A ring of 11 squares around 1/3 of a flux quantum

A · · ·
B C D E
F ○ ○ G
H I J K

A flux f = 1/3 threads the hole ○, and the lettered unit squares are field-free, with Neumann walls. Bound the lowest eigenvalue λ₁ of the continuum magnetic Laplacian.

Bounds, including those on the difference between two levels, are rounded outwards (lower ones down, upper ones up). Gaps and that difference come from the printed bounds.

For an upper bound, let ψ have constant modulus, and let its phase change only across the strips from the hole to the outside: C, D, F, G, I and J of length 1. They add like resistors, to Σ1/length = 6, so λ₁ ≤ (2π/3)²/(11×6) ≤ 0.0665.

From below, split ψ into its means on the squares and a remainder, which costs at least π². That gives 1/λ₁ ≤ 1/a + 1/π², where a is the lowest level of the squares' graph Laplacian, with the phase 2π/3 on HI. Less 0.0393, that matrix has these Gaussian pivots:

square | neighbours | diagonal | pivot
A | B | 0.9607 | 0.961
B | A C F | 2.9607 | 1.920
C | B D | 1.9607 | 1.440
D | C E | 1.9607 | 1.266
E | D G | 1.9607 | 1.171
F | B H | 1.9607 | 1.078
G | E K | 1.9607 | 1.051
H | F I | 1.9607 | 0.985
I | H J | 1.9607 | 0.945
J | I K | 1.9607 | 0.903
K | G J | 1.9607 | 0.0010

All 11 are positive, so a > 0.0393 and λ₁ ≥ 0.0391. On Crouzeix–Raviart triangles of diameter h:

h | edges | Liu's bound | linear Ritz | gap/Ritz | time
1 | 77 | 0.0437 | 0.0539 | 19% | 20 ms
1/2 | 286 | 0.0461 | 0.0502 | 8.2% | 30 ms
1/4 | 1100 | 0.0472 | 0.0489 | 3.5% | 50 ms
1/8 | 4312 | 0.04767 | 0.04832 | 1.3% | 0.2 s

Given Liu's bound on a higher level, Lehmann–Goerisch with quartic elements encloses two.

f | graph bound | given | λ₁ | λ₂ | strips' bound
1/16 | 0.00139 | λ₃ ≥ 0.485 | 0.001709 to 0.001710 | 0.3377 to 0.3378 | π²/4224 ≤ 0.00234
1/8 | 0.00558 | λ₃ ≥ 0.518 | 0.006828 to 0.006829 | 0.3069 to 0.3070 | π²/1056 ≤ 0.00935
1/4 | 0.0221 | λ₃ ≥ 0.595 | 0.02717 to 0.02718 | 0.2351 to 0.2352 | π²/264 ≤ 0.0374
1/3 | 0.0391 | λ₃ ≥ 0.642 | 0.04798 to 0.04799 | 0.1892 to 0.1893 | 2π²/297 ≤ 0.0665
3/8 | 0.0493 | λ₃ ≥ 0.661 | 0.06041 to 0.06043 | 0.1678 to 0.1679 | 3π²/352 ≤ 0.0842
7/16 | 0.0660 | λ₃ ≥ 0.681 | 0.08100 to 0.08101 | 0.1384 to 0.1385 | 49π²/4224 ≤ 0.115
1/2 | 0.0790 | λ₃ ≥ 0.688 | 0.09669 to 0.09670 | 0.1198 to 0.1199 | π²/66 ≤ 0.150

At f = 1/2 they avoid crossing by 0.0231 to 0.0233, and the lower quartic state has these probabilities, in percent and uncertified:

20.6    ·    ·    ·
17.7 14.9  9.8  5.6
13.8    ○    ○  1.9
 9.8  4.9  0.9  0.1